Delsarte–Yudin and Cohn–Woo three-point bounds for 19 particles on the sphere S⁶ with the Coulomb repulsion 1/r

N = 19 classical particles lie on the unit sphere in ℝ⁷, and r is the chord between two. The energy E sums 1/r over all 171 pairs, and E₀ is its minimum.

Bounds are rounded outwards (lower ones down, upper ones up). The percentages that pairs and triples leave or close come from the printed bounds.

With t = x·y = 1 − r²/2, a pair has f(t) = 1/(2 − 2t)^(1/2). The zonal polynomials of S⁶ are P₁ = t, P₂ = (7t² − 1)/6, P₃ = (3t³ − t)/2, P₄ = (33t⁴ − 18t² + 1)/16, … By the addition theorem, each structure factor S_k = 1 + (2/19) Σ_pairs P_k(t) is a sum of squares. For h = Σ c_k P_k,
E = 180.5 c₀ − 9.5 h(1) + Σ_pairs (f − h) + 9.5 Σ_(k≥1) c_k S_k,
so E₀ ≥ 180.5 c₀ − 9.5 h(1) if h ≤ f and c₁, c₂, … ≥ 0.

Where should h touch f? The uniform moments are ⟨t^j⟩ = 0, 1/7, 0, 1/21, … If S₁ to S_m vanished, a particle's 18 partners would have Σ t^j = 19⟨t^j⟩ − 1 = −1, 12/7, −1, −2/21, … up to j = m. Rule m, the Gauss or Radau quadrature for these sums, puts w partners at each root t of a polynomial. As f's derivatives are nonnegative, its Hermite interpolant there is an h ≤ f. Each has c_k ≥ 0, and proves E₀ ≥ 9.5 Σ w f. The last column is the rule's own 1 + Σ w P_(m+1)(t), which no real configuration can make negative. All entries are calculated from the unrounded t and w.
m | polynomial | t (w) | f(t) | lower bound | S_(m+1)
1 | 18t + 1 | −1/18 (18) | 0.6882 | 117.69 | −1.9
2 | (t + 1)(119t − 5) | −1 (1.69), 0.042 (16.31) | 0.5000, 0.7224 | 119.976 | −1.0
3 | 77t² + 42t − 5 | −0.646 (3.76), 0.101 (14.24) | 0.5512, 0.7456 | 120.541 | 1.6
At m = 4, the rule has a root outside (−1, 1). Rule 3 has S₅ = 1.7, S₆ = 0.49, S₇ = 0.77, S₈ = 1.2, S₉ = 1.1, and nothing negative up to k = 16, so by duality those degrees add nothing.

For an explicit h of degree 3, round the nodes to −0.6, −0.6, 0.1, 0.1 (doubled where h is tangent). Calculated unrounded and shown to 5 decimals, f's divided differences are
order 0: 0.55902, 0.55902, 0.74536, 0.74536
order 1: 0.17469, 0.2662, 0.41409
order 2: 0.13072, 0.21127
order 3: 0.11507
h = 0.55902 + 0.17469(t + 0.6) + 0.13072(t + 0.6)² + 0.11507(t + 0.6)²(t − 0.1)
= 0.70675 + 0.35918t + 0.2573t² + 0.11507t³
= 0.74351 + 0.39753 P₁ + 0.22054 P₂ + 0.07671 P₃.
Here f − h = (t + 0.6)²(t − 0.1)² f⁽⁴⁾(ξ)/24 ≥ 0, h(1) = 1.43829 and E₀ ≥ 120.53.

Could real particles follow rule 3? Call its shells A, B. The polynomials ℓ_a = Σ ℓ_ak P_k that are 1 on shell a and 0 on the others are 0.1347 − 1.3396 P₁, 0.8653 + 1.3396 P₁. Sums of their products would be uniform averages, so a pair in shell c, at t, would carry 19 Σ ℓ_ak ℓ_bk P_k(t)/n_k − ℓ_a(1)δ_bc − ℓ_b(1)δ_ac triangles with the other sides a and b, where n_k = 1, 7 counts harmonics. The table uses the unrounded t and ℓ.
ab on c | Gram determinant | count
AA on A | −0.791 | −0.392
AB on A | 0.239 | 3.155
BB on A | 0.549 | 11.081
AA on B | 0.239 | 0.834
AB on B | 0.549 | 2.929
BB on B | 0.972 | 10.307
The count is negative for AA on A. About one particle, each of its B partners would see others at azimuthal cosines −0.663 (×2.929), 0.091 (×10.307), so (from the unrounded values) their structure factors on S⁵ would start 0, 0, 0.25, 1.55, 1.7, 0.42.

For three distinct particles x, y, z let u = x·y, v = x·z, p = y·z − uv and q = (1 − u²)(1 − v²). The zonal polynomials of the azimuths about x become Q₀ = 1, Q₁ = p, Q₂ = (6p² − q)/5, Q₃ = (8p³ − 3pq)/5, Q₄ = (80p⁴ − 48p²q + 3q²)/35, Q₅ = (24p⁵ − 20p³q + 3pq²)/7, … Averaged over triples, M_k[i, j] = 17⟨u^i v^j Q_k⟩ + ⟨u^(i+j) (1 − u²)^k⟩ is positive semidefinite, by the same addition theorem, and the Gram determinant requires q ≥ p². A semidefinite program adds this up to total degree D, and interval arithmetic verifies its bound.
D | moments | nearest shells t (w) with w > 0.06, uncertified | lower bound | seconds
6 | 22 | −1 (0.2), −0.61 (3.5), −0.01 (3.8), 0.13 (10.5) | 120.584 | 0.1
8 | 40 | −0.73 (2.6), −0.12 (4.7), 0.13 (9.9), 0.35 (0.7) | 120.6846 | 0.4
10 | 66 | −0.71 (2.7), −0.46 (0.3), −0.01 (9.9), 0.23 (5.1) | 120.6908 | 2.5
12 | 101 | −0.7 (2.9), −0.07 (0.5), 0.003 (9.9), 0.23 (4.6) | 120.6929 | 1.7
14 | 146 | −0.7 (2.9), −0.0005 (10.3), 0.14 (0.1), 0.23 (4.6) | 120.6931 | 4.9
16 | 203 | −0.7 (2.9), 0.0001 (10.3), 0.23 (4.7) | 120.6932 | 20

The best of 1000 numerical descents has, numerically, 8 kinds of site, with t from −0.824 to 0.328. Its verified energy gives 120.6932 ≤ E₀ ≤ 120.7501. Random positions average 130.286, so the correlation energy (the amount that the upper bound saves) is 9.536. Pairs alone leave 2.2% of the correlation energy. Triples close 20.6% of that at D = 6, 68.7% at D = 8, 71.6% at D = 10, 72.6% at D = 12, 72.7% at D = 14 and 72.8% at D = 16, leaving 0.60%.

At D = 8 the gain over pairs (uncertified) falls to 66% without M₀, 27% without M₁ and 60% without M₂. It stays above 95% without any one of q ≥ p², M₃ and M₄. At D = 16, S₁ to S₅ are 0, 0.0011, 0.049, 1.7, 1.4 in the relaxed optimum (where 0 means under 10⁻⁴) and 3.7×10⁻⁹, 0.0053, 0.021, 1.9, 1.1 in the trial. On the trial, the certificate's slack comes from M₃ (46%), penalized triangles (25%), M₂ (19%), M₁ (9%) and smaller terms (1%). No pair's slack can exceed the gap, so interval bounds on it show that a ground state has every r ≥ 0.32.